Is the CCSD density matrix that of any state? Silacyclopropenylidene (C₂H₂Si) with C1–C2 at 1.6 Å, (10e, 10o)

The model geometry is planar C2v, with these bond lengths in Å: C1–C2 1.35; each Si–C 1.83; C1–H1, C2–H2 1.09. Angle: H1–C1–C2 136°. From there C1–C2 is set to 1.6 Å, with the other exactly given coordinates fixed. H is the Coulomb Hamiltonian of 10 electrons in the 10 natural orbitals of a ¹A₁ CASSCF/def2-SVP solution, with 9 inner orbitals (5 a₁, 1 b₁, 3 b₂) kept full. This finite model is defined by its integrals in double precision, and its lower bounds say nothing about the continuum.

Orbitals (C2v labels; main atomic weights):
1 (a₁): σ(C–H); H 1s 40%, C 2p 35%
2 (b₂): σ(C–H); H 1s 44%, C 2p 36%
3 (a₁): σ(C1–C2); C 2p 82%, C 2s 9%
4 (a₁): on Si; Si 3s 58%, Si 3p 33%
5 (b₁): π(C–C, Si–C); C 2p 82%, Si 3p 17%
6 (a₂): π*(C1–C2); C 2p 100%
7 (b₁): π*(Si–C); Si 3p 75%, C 2p 13%, non-valence 12%
8 (b₂): σ*(C1–C2); C 2p 64%, C 2s 31%
9 (a₁): σ*(C–H); H 1s 55%, C 2p 21%
10 (b₂): σ*(C–C, C–H); H 1s 51%, C 2p 39%

The determinant Φ with occupations |2222200000⟩ lies at −365.5438 hartree. E is H's lowest singlet eigenvalue, in millihartree (mEh) from there, and −E will be called the correlation energy. Which positivity conditions do the CCSD moments break, and does that take the CCSD energy below E?

Energy bounds are rounded outwards (lower ones down, upper ones up), and the Hartree–Fock, MP2, CCSD and CCSD(T) energies towards E. The bounds' gaps, and the percentages that follow, come from the printed numbers.

⟨H⟩ is linear in the one- and two-electron density matrices (the moments), so its minimum under conditions that every state obeys is a lower bound, here certified in interval arithmetic. The minimizing moments are called the optimum. With annihilators a, occupations n = a†a and their total N, ⟨B†B⟩ ≥ 0 for any linear combination B of monomials aa (D), a†a† (Q) or a†a (G). For aaa (T1) or a†aa (T2), the three-electron terms cancel in ⟨B†B + BB†⟩ ≥ 0. The moments are spin-invariant, and obey the sum rules ⟨X(N − 10)⟩ = ⟨XS_z⟩ = 0 for X = 1 or a†a.

Full CI (4,960 ¹A₁ functions) gives a state Ψ with the leading weights |2222200000⟩ 0.897, |2222020000⟩ 0.027, |2220202000⟩ 0.023, |2212110100⟩ 0.014, |2202200200⟩ 0.0067, |1122200011⟩ 0.0058. Ψ proves E ≤ −122.327 and is numerically exact, so a lower bound's gap to that is its own slack. MP2, CCSD (iterated from the CISD amplitudes) and CCSD(T) are floating-point values for the same H, on the restricted Hartree–Fock solution that Φ relaxes to. Its HOMO–LUMO gap is 0.53 hartree. In mEh from Φ, it lies at −0.639, MP2 at −93.148, CCSD at −120.643 and CCSD(T) at −121.590.

The CCSD moments are symmetrized matrix elements between its left (Λ) and right states. They obey the sum rules and give its energy, but since the two states differ, squares need not be positive. Like the optima, they are uncertified. In this selection, n with no arrow counts both spins, and S is an orbital's spin.
rounded mean of | Ψ | CCSD | DQG+T1+T2 | DQG
n₁ | 1.981 | 1.981 | 1.981 | 1.977
n₂ | 1.980 | 1.980 | 1.980 | 1.973
n₃ | 1.961 | 1.963 | 1.960 | 1.957
n₄ | 1.943 | 1.946 | 1.943 | 1.932
n₅ | 1.918 | 1.923 | 1.917 | 1.900
n₆ | 0.081 | 0.076 | 0.082 | 0.101
n₇ | 0.058 | 0.055 | 0.058 | 0.069
n₈ | 0.041 | 0.039 | 0.043 | 0.046
n₉ | 0.019 | 0.018 | 0.019 | 0.023
n₁₀ | 0.018 | 0.017 | 0.018 | 0.022
a†₆↑a†₆↓a₅↓a₅↑ | −0.167 | −0.163 | −0.167 | −0.184
a†₇↑a†₇↓a₄↓a₄↑ | −0.157 | −0.154 | −0.157 | −0.161
a†₈↑a†₈↓a₃↓a₃↑ | −0.086 | −0.085 | −0.088 | −0.097
S₅·S₆ | −0.010 | −0.010 | −0.010 | −0.009
S₃·S₈ | −0.010 | −0.009 | −0.009 | −0.011

An eigenvalue is the least value of a condition's mean square over B with coefficients of norm 1. For the CCSD moments:
condition | eigenvalue | its operator B
D | −0.00019 | 0.75 a₆↓a₆↑ − 0.58 a₈↓a₈↑ − 0.20 a₇↓a₇↑ − 0.15 a₁₀↓a₁₀↑ − 0.15 a₉↓a₉↑ + …
Q | −0.00020 | 0.73 a†₅↑a†₅↓ − 0.47 a†₃↑a†₃↓ − 0.45 a†₄↑a†₄↓ + 0.12 a†₆↑a†₆↓ − 0.10 a†₂↑a†₂↓ + …
G | −0.00017 | 0.72 a†₃↑a₈↓ + 0.59 a†₅↑a₆↓ + 0.18 a†₄↑a₈↓ − 0.16 a†₂↑a₉↓ + 0.14 a†₁↑a₁₀↓ + …
T1 | above −10⁻⁵ | –
T2 | −0.00034 | 0.50 n₆↑a₅↑ + 0.40 n₆↓a₅↑ − 0.35 a†₈↑a₆↑a₃↑ − 0.27 n₅↓a₅↑ − 0.24 a†₅↓a₆↓a₆↑ + …

CCSD violates D, for example on orbitals 2 [σ(C–H)], 5 [π(C–C, Si–C)], 6 [π*(C1–C2)] and 9 [σ*(C–H)]. Take B₁ = a₅↓a₂↑, B₂ = a₅↑a₂↓ and B₃ = a₉↓a₆↑.
rounded mean of | Ψ | CCSD
B₁†B₁ = n₂↑n₅↓ | 0.950289 | 0.952516
B₂†B₂ = n₂↓n₅↑ | 0.950289 | 0.952516
B₃†B₃ = n₆↑n₉↓ | 0.001097 | 0.000684
B₁†B₂ = a†₂↑a†₅↓a₅↑a₂↓ | −0.000767 | −0.000767
B₁†B₃ = a†₂↑a†₅↓a₉↓a₆↑ | −0.016075 | −0.016051
B₂†B₃ = a†₂↓a†₅↑a₉↓a₆↑ | 0.020651 | 0.020378
For B = 2B₁ − 3B₂ + 124B₃, the last column gives ⟨B†B⟩ = 4×0.952516 + 9×0.952516 + 15376×0.000684 + 12×0.000767 − 496×0.016051 − 744×0.020378 = −0.213432, against 5.892889 in Ψ.

CCSD violates Q, for example on orbitals 3 [σ(C1–C2)], 5 [π(C–C, Si–C)], 6 [π*(C1–C2)], 8 [σ*(C1–C2)] and 10 [σ*(C–C, C–H)]. Take B₁ = a†₆↑a†₁₀↑, B₂ = a†₆↑a†₈↑ and B₃ = a†₃↑a†₅↑.
rounded mean of | Ψ | CCSD
B₁†B₁ = (1−n₆↑)(1−n₁₀↑) = 1 − n₆↑ − n₁₀↑ + n₆↑n₁₀↑ | 0.95105 | 0.95325
B₂†B₂ = (1−n₆↑)(1−n₈↑) = 1 − n₆↑ − n₈↑ + n₆↑n₈↑ | 0.94184 | 0.94396
B₃†B₃ = (1−n₃↑)(1−n₅↑) = 1 − n₃↑ − n₅↑ + n₃↑n₅↑ | 0.00299 | 0.00174
B₁†B₂ = −(1 − n₆↑)a†₈↑a₁₀↑ | −0.00053 | −0.00052
B₁†B₃ = a₁₀↑a₆↑a†₃↑a†₅↑ = a†₃↑a†₅↑a₁₀↑a₆↑ | 0.00863 | 0.00840
B₂†B₃ = a₈↑a₆↑a†₃↑a†₅↑ = a†₃↑a†₅↑a₈↑a₆↑ | −0.04199 | −0.04030
For B = B₁ − 4B₂ − 87B₃, the last column gives ⟨B†B⟩ = 0.95325 + 16×0.94396 + 7569×0.00174 + 8×0.00052 − 174×0.00840 − 696×0.04030 = −0.27957, against 7.92938 in Ψ.

CCSD violates G, for example on orbitals 1, 2 [σ(C–H)], 5 [π(C–C, Si–C)], 6 [π*(C1–C2)], 7 [π*(Si–C)] and 9 [σ*(C–H)]. Take B₁ = a†₇↑a₁↓, B₂ = a†₆↑a₂↓ and B₃ = a†₅↑a₉↓.
rounded mean of | Ψ | CCSD
B₁†B₁ = n₁↓(1−n₇↑) = n₁↓ − n₁↓n₇↑ | 0.961981 | 0.963214
B₂†B₂ = n₂↓(1−n₆↑) = n₂↓ − n₂↓n₆↑ | 0.950447 | 0.952672
B₃†B₃ = (1−n₅↑)n₉↓ = n₉↓ − n₅↑n₉↓ | 0.000927 | 0.000496
B₁†B₂ = a†₁↓a₇↑a†₆↑a₂↓ = −a†₁↓a†₆↑a₇↑a₂↓ | −0.000291 | −0.000260
B₁†B₃ = a†₁↓a₇↑a†₅↑a₉↓ = a†₁↓a†₅↑a₉↓a₇↑ | −0.008677 | −0.008207
B₂†B₃ = a†₂↓a₆↑a†₅↑a₉↓ = a†₂↓a†₅↑a₉↓a₆↑ | 0.020651 | 0.020378
For B = B₁ − 2B₂ + 97B₃, the last column gives ⟨B†B⟩ = 0.963214 + 4×0.952672 + 9409×0.000496 + 4×0.000260 − 194×0.008207 − 388×0.020378 = −0.057016, against 3.791150 in Ψ.

The lower bounds L are:
conditions | L | gap over −E | seconds
DQ | −1898.364 | 1452% | 0.8
DQG | −139.187 | 14% | 0.8
DQG+T1 | −127.587 | 4.3% | 2.8
DQG+T1+T2 | −122.955 | 0.51% | 18
Each comes with an identity ⟨H⟩ − L = a sum of squares, which holds for any moments that obey the sum rules. Split by condition, the certificates found give, in mEh:
certificate | moments | D | Q | G | T1 | T2 | rounding | ⟨H⟩ − L
DQ | Ψ | 928.563 | 847.474 | – | – | – | 0.000 | 1776.037
DQ | CCSD | 930.356 | 847.365 | – | – | – | 0.000 | 1777.721
DQG | Ψ | 2.170 | 1.705 | 12.984 | – | – | 0.001 | 16.860
DQG | CCSD | 2.104 | 1.823 | 14.617 | – | – | 0.000 | 18.544
DQG+T1 | Ψ | 0.335 | 0.184 | 2.147 | 2.594 | – | 0.000 | 5.260
DQG+T1 | CCSD | 0.193 | 0.178 | 3.937 | 2.637 | – | −0.001 | 6.944
DQG+T1+T2 | Ψ | 0.005 | 0.013 | 0.283 | 0.018 | 0.308 | 0.001 | 0.628
DQG+T1+T2 | CCSD | 0.009 | 0.124 | 1.025 | 0.025 | 1.130 | −0.001 | 2.312

CCSD is at least 1.684 mEh above E (about 1.4% of −E), although no state has its moments. CCSD(T) is at least 0.737 mEh above E (about 0.60% of −E). MP2 is at least 29.179 mEh above E (about 24% of −E).